Bazley's bounds for Hooke's atom

Two electrons in ℝ³ have H = ½(p₁² + p₂² + r₁² + r₂²) + V in oscillator units, with V = 20/r at distance r. In atomic units that is ω = 1/400. E is the third level with relative angular momentum 4 (a singlet) and an unexcited centre of mass.

Bounds are rounded outwards (lower ones down, upper ones up). Gaps and other percentages come from the printed numbers.

Write the state as f(r) times the free r⁴ exp(−r²/4). On f, H = 7 + K + V, and means ⟨…⟩ have the weight r¹⁰ exp(−r²/2). Here Krᵏ = k rᵏ − k(k + 9) rᵏ⁻², so Kr² = −22 + 2r² and Kr⁴ = −52r² + 4r⁴. ⟨Krᵏ⟩ = 0 and ⟨r⟩ = μ = (256/63)√(2/π) ≈ 3.242198 give ⟨r²⟩ = 11, ⟨r³⟩ = 12μ, ⟨r⁴⟩ = 143, ⟨r⁵⟩ = 168μ, ⟨r⁶⟩ = 2145, ⟨r⁷⟩ = 2688μ, ⟨r⁸⟩ = 36465 and ⟨r⁹⟩ = 48384μ.

K has eigenfunctions f₀ = 1, f₁ = 1 − (1/11)r² and f₂ = 1 − (2/11)r² + (1/143)r⁴, at 0, 2 and 4, and ⟨f₁²⟩ = ⟨1 − (2/11)r² + (1/121)r⁴⟩ = 1 − 2 + 13/11 = 2/11 and ⟨f₂²⟩ = ⟨1 − (4/11)r² + (74/1573)r⁴ − (4/1573)r⁶ + (1/20449)r⁸⟩ = 1 − 4 + 74/11 − 60/11 + 255/143 = 8/143. If P projects on the first n, Schwarz's inequality gives Bazley's V ≥ P(PV⁻¹P)⁻¹P. K plus this smaller operator is an n × n matrix with all other levels untouched, so its levels are lower bounds. V⁻¹ = r/20 needs
⟨f₀|r|f₀⟩ = ⟨r⟩ = μ
⟨f₀|r|f₁⟩ = ⟨r − (1/11)r³⟩ = μ − (12/11)μ = −(1/11)μ
⟨f₁|r|f₁⟩ = ⟨r − (2/11)r³ + (1/121)r⁵⟩ = μ − (24/11)μ + (168/121)μ = (25/121)μ
⟨f₀|r|f₂⟩ = ⟨r − (2/11)r³ + (1/143)r⁵⟩ = μ − (24/11)μ + (168/143)μ = −(1/143)μ
⟨f₁|r|f₂⟩ = ⟨r − (3/11)r³ + (37/1573)r⁵ − (1/1573)r⁷⟩ = μ − (36/11)μ + (6216/1573)μ − (2688/1573)μ = −(47/1573)μ
⟨f₂|r|f₂⟩ = ⟨r − (4/11)r³ + (74/1573)r⁵ − (4/1573)r⁷ + (1/20449)r⁹⟩ = μ − (48/11)μ + (12432/1573)μ − (10752/1573)μ + (48384/20449)μ = (131/1859)μ.
Normalized, V⁻¹ ≈ [[0.1621, −0.03456, −0.004793], [−0.03456, 0.1842, −0.04803], [−0.004793, −0.04803, 0.2042]], which is inverted before rounding.
For n = 3, inverting and adding K gives [[6.4670, 1.3347, 0.4657], [1.3347, 8.0585, 1.4563], [0.4657, 1.4563, 9.2507]], with third eigenvalue 10.557. Merging all its eigenvalues, 5.674, 7.545 and 10.557, with the untouched 6, 8, … leaves E − 7 ≥ 7.544.

Rayleigh–Ritz in the same functions gives upper bounds. Here are the bounds on E − 7, with gaps relative to V's shift of this level, about 5.38.
n | lower | upper | gap
3 | 7.544 | 11.349 | 71%
4 | 8.000 | 9.491 | 28%
8 | 9.37992821 | 9.37992881 | 1.1×10⁻⁵%
16 | 9.37992840 | 9.37992854 | 2.6×10⁻⁶%
32 | 9.3799284862 | 9.3799284937 | 1.4×10⁻⁷%
The last step divides the gap by (2.6×10⁻⁶)/(1.4×10⁻⁷) ≈ 19 ≈ 2^4.2, and 77% of the rest is the lower bound's, measured from the middle of the final enclosure. Even functions miss the cusp f′(0)/f(0) = 2. Inner projections and Rayleigh–Ritz on 12 powers of r, odd ones included (50 ms), give 9.37992849198 ≤ E − 7 ≤ 9.37992849199. Altogether 16.37992849198 ≤ E ≤ 16.37992849199.